Two-dimensional LiHe⁴⁺ at a bond length of 0.2 in a trap: a short moment bootstrap, with its complete proof

An electron moves in the xz plane around two fixed nuclei on the z axis: A, of charge 3, at z = −0.1, and B, of charge 2, at z = 0.1. Its distances are a from A, b from B and r from the origin. A harmonic trap of frequency 25 is centred on the origin. E is the ground-state energy. In atomic units, without the constant Coulomb energy between A and B,
  H = −∇²/2 + V, with V = −3/a − 2/b + 625r²/2.
A large variational calculation gives E ≈ −22.6331 (computed). The task is to bound E from below without a basis set, by a proof that can be checked by hand.

Use the elliptic coordinates λ = 5(a + b) and μ = 5(a − b), and let p = λ² − μ², so that λ ≥ 1, −1 ≤ μ ≤ 1 and V = 25(−1 + λ² + μ²)/8 − 50λ/p + 10μ/p. The lowest state is unique and has no nodes, so it is a function of λ and μ. With Δ = ∇²,
  |∇λ|² = 100(λ² − 1)/p, |∇μ|² = 100(1 − μ²)/p, ∇λ·∇μ = 0, Δλ = 100λ/p, Δμ = −100μ/p.

Let ψ be the lowest state, ⟨X⟩ the mean of X with weight |ψ|², and g = ∇ ln ψ. For any function f, ⟨f(H − E)⟩ = 0, which after integrating by parts reads
  ⟨f|g|²/2 + f(V − E) − Δf/4⟩ = 0.
For any vector field Y, integrating by parts gives
  ⟨Y·g + div Y/2⟩ = 0,
where div(h∇v) = ∇h·∇v + hΔv. Here Y and ∇f must stay bounded near the charges, have no jumps, and grow at most like a power, so that no boundary term is left. The bootstrap keeps a few of these identities, forgets that they come from a wave function, and allows any probability distribution of the configuration and of g that satisfies them. The bound is the lowest energy of any allowed distribution. An identity that this distribution already satisfies can't improve it alone. One that it violates may not either, if other distributions tie with it. To prove a bound, add the identities with multipliers, so that f and Y become sums. Completing the square in g gives
  ⟨f(V − E) − Δf/4 + div Y/2 − |Y|²/(2f)⟩ ≤ 0, provided that f ≥ 0.
So if the function in these brackets is nowhere negative with E₀ in place of E, then (E − E₀)⟨f⟩ ≥ 0, and E ≥ E₀. “Proved” means that this was verified rigorously for all configurations by Bernstein subdivision. Proved bounds are rounded outwards. Limits are for ε → 0⁺, and a vanishing probability can still add to a mean that is large there. The distributions are rounded, so they meet even the kept identities only to within about 3% of their terms.

Each round scans a list of 18 simple identities for single additions, taking each f with its matching Y. It also looks for groups, by adding all the identities up to some degree and, if they gain, dropping the least useful in turn. It sets aside additions that gain too little, are numerically doubtful, or would bring more than 6 new identities or 12 in all. Of the rest it keeps the one with the largest estimate of ln(old gap/new gap)/(n + 1), even if another has a better bound. Here n is the number of identities added, and the gap is to the computed E. Any other additions shown are picked afterwards, and only if their bounds are worse and don't nearly tie. The tests on the distributions also come afterwards, and play no part in the choice.

Start with (1) and (2):
  (1) f = 1: ⟨|g|²⟩/2 + 25⟨−1 + λ² + μ²⟩/8 − 50⟨λ/p⟩ + 10⟨μ/p⟩ − E = 0.
  (2) Y = ∇λ: ⟨∇λ·g⟩ + 50⟨λ/p⟩ = 0.
With f = 1 and Y = 1.2∇λ, E ≥ −64 is proved.
The allowed distribution with the lowest energy is about this one (computed), which no wave function has:
  probability 1 at λ = 1.23, μ = −1 (on the axis, 0.023 from A), with g = −1.2∇λ

Round 1. Some of the candidate identities, tested on this distribution with E = −64:
  (3) Y = μ∇λ: ⟨μ∇λ·g⟩ + 50⟨λμ/p⟩ = 0.
    Here the left side is 120 − 120 ≈ 0.
  (4) Y = ∇μ: ⟨∇μ·g⟩ − 50⟨μ/p⟩ = 0.
    Here the left side is 0 + 97.5 ≈ 97.5.
  (5) Y = λ∇λ: ⟨λ∇λ·g⟩ + 100⟨λ²/p⟩ − 50⟨1/p⟩ = 0.
    Here the left side is −148 + 295 − 97 ≈ 50.
  (6) Y = μ∇μ: ⟨μ∇μ·g⟩ + 50⟨1/p⟩ − 100⟨μ²/p⟩ = 0.
    Here the left side is 0 + 97 − 195 ≈ −98.
  (7) f = λ: ⟨λ|g|²⟩/2 − 25⟨λ/p⟩ − 50⟨λ²/p⟩ + 25⟨λ(−1 + λ² + μ²)⟩/8 + 10⟨λμ/p⟩ − E⟨λ⟩ = 0.
    Here the left side is 89 − 60 − 147 + 6 − 24 + 79 ≈ −57.
Adding identities to those kept so far would give (computed):
  (3): no gain (meaning under about 1% of what is left to gain)
  (4), (5) and (6): E ≥ −24
  (4): E ≥ −45
  (5) and (7): E ≥ −60
Keep (4), (5) and (6). Leaving one of them out would give, for example (computed):
  (4) and (5) alone: E ≥ −40
  (4) and (6) alone: E ≥ −28
With none left out, the optimum is near f = 1 and Y = (0.656 + 0.148λ)∇λ + (0.205 − 0.201μ)∇μ. To more digits, its bound is −23.7.
The search goes on, and adds identities in four more rounds. A short proof is then sought for each round in turn, from the last back, and this is the latest round that gives one. The best bound proved along the way, by Bernstein subdivision, is E ≥ −22.722, with f = 1 + 0.0026λ² − 0.0394μ² and Y = (0.67183 + 0.1206λ + 0.014λ² − 0.042μ²)∇λ + (0.22933 − 0.2617μ + 0.02λμ − 0.037μ²)∇μ.

No short proof is found for E₀ = −23.9 or −24, so settle for E₀ = −25. Try larger and larger scales for the multipliers, rounding them to whole numbers one at a time and optimizing the rest again. The shortest proof found has f = 80 and Y = (53 + 12λ)∇λ + (16 − 16μ)∇μ. Then
  Δf = 0
  div Y = −100(28 − 53λ + 16μ − 24λ² − 32μ²)/p
  |Y|² = 100(53 + 12λ)²(λ² − 1)/p + 100(1 − μ²)(16 − 16μ)²/p
  U = f(V − E₀) − Δf/4 + div Y/2 = 50(5p(7 + λ² + μ²) − (28 + 27λ − 24λ² − 32μ²))/p
No term of f is negative, so it remains to show that 2fU ≥ |Y|². Multiply by D = λ² − μ², which is positive:
  2DU = −2800 − 2700λ + 5900λ² − 300μ² + 500λ⁴ − 500μ⁴
  D|Y|² = −255300 − 127200λ − 51200μ + 266500λ² + 127200λ³ + 51200μ³ + 14400λ⁴ − 25600μ⁴
  N = D(2fU − |Y|²) = 31300 − 88800λ + 51200μ + 205500λ² − 24000μ² − 127200λ³ − 51200μ³ + 25600λ⁴ − 14400μ⁴
Put λ = 1 + w and μ = 2v − 1, with 0 ≤ v ≤ 1 and w ≥ 0. Then
  N = 8000 + 6400v + 43000w + 172800v² − 22500w² + 51200v³ − 24800w³ − 230400v⁴ + 25600w⁴
Rounding each coefficient down gives N ≥ 100Q, where
  Q = 80 + 64v + 430w + 1720v² − 225w² + 512v³ − 248w³ − 2310v⁴ + 256w⁴ = 200w²(1 − w)² + 37w(3 − 2w)² + 512v³(1 − v) + 2(1 − v²)(39 + 899v²) + 2 + 64v + 97w + 19w² + 4w³ + 56w⁴
In the final forms, every term is a product of squares and of factors that are nonnegative in the allowed ranges, so N ≥ 0 everywhere, and E ≥ −25.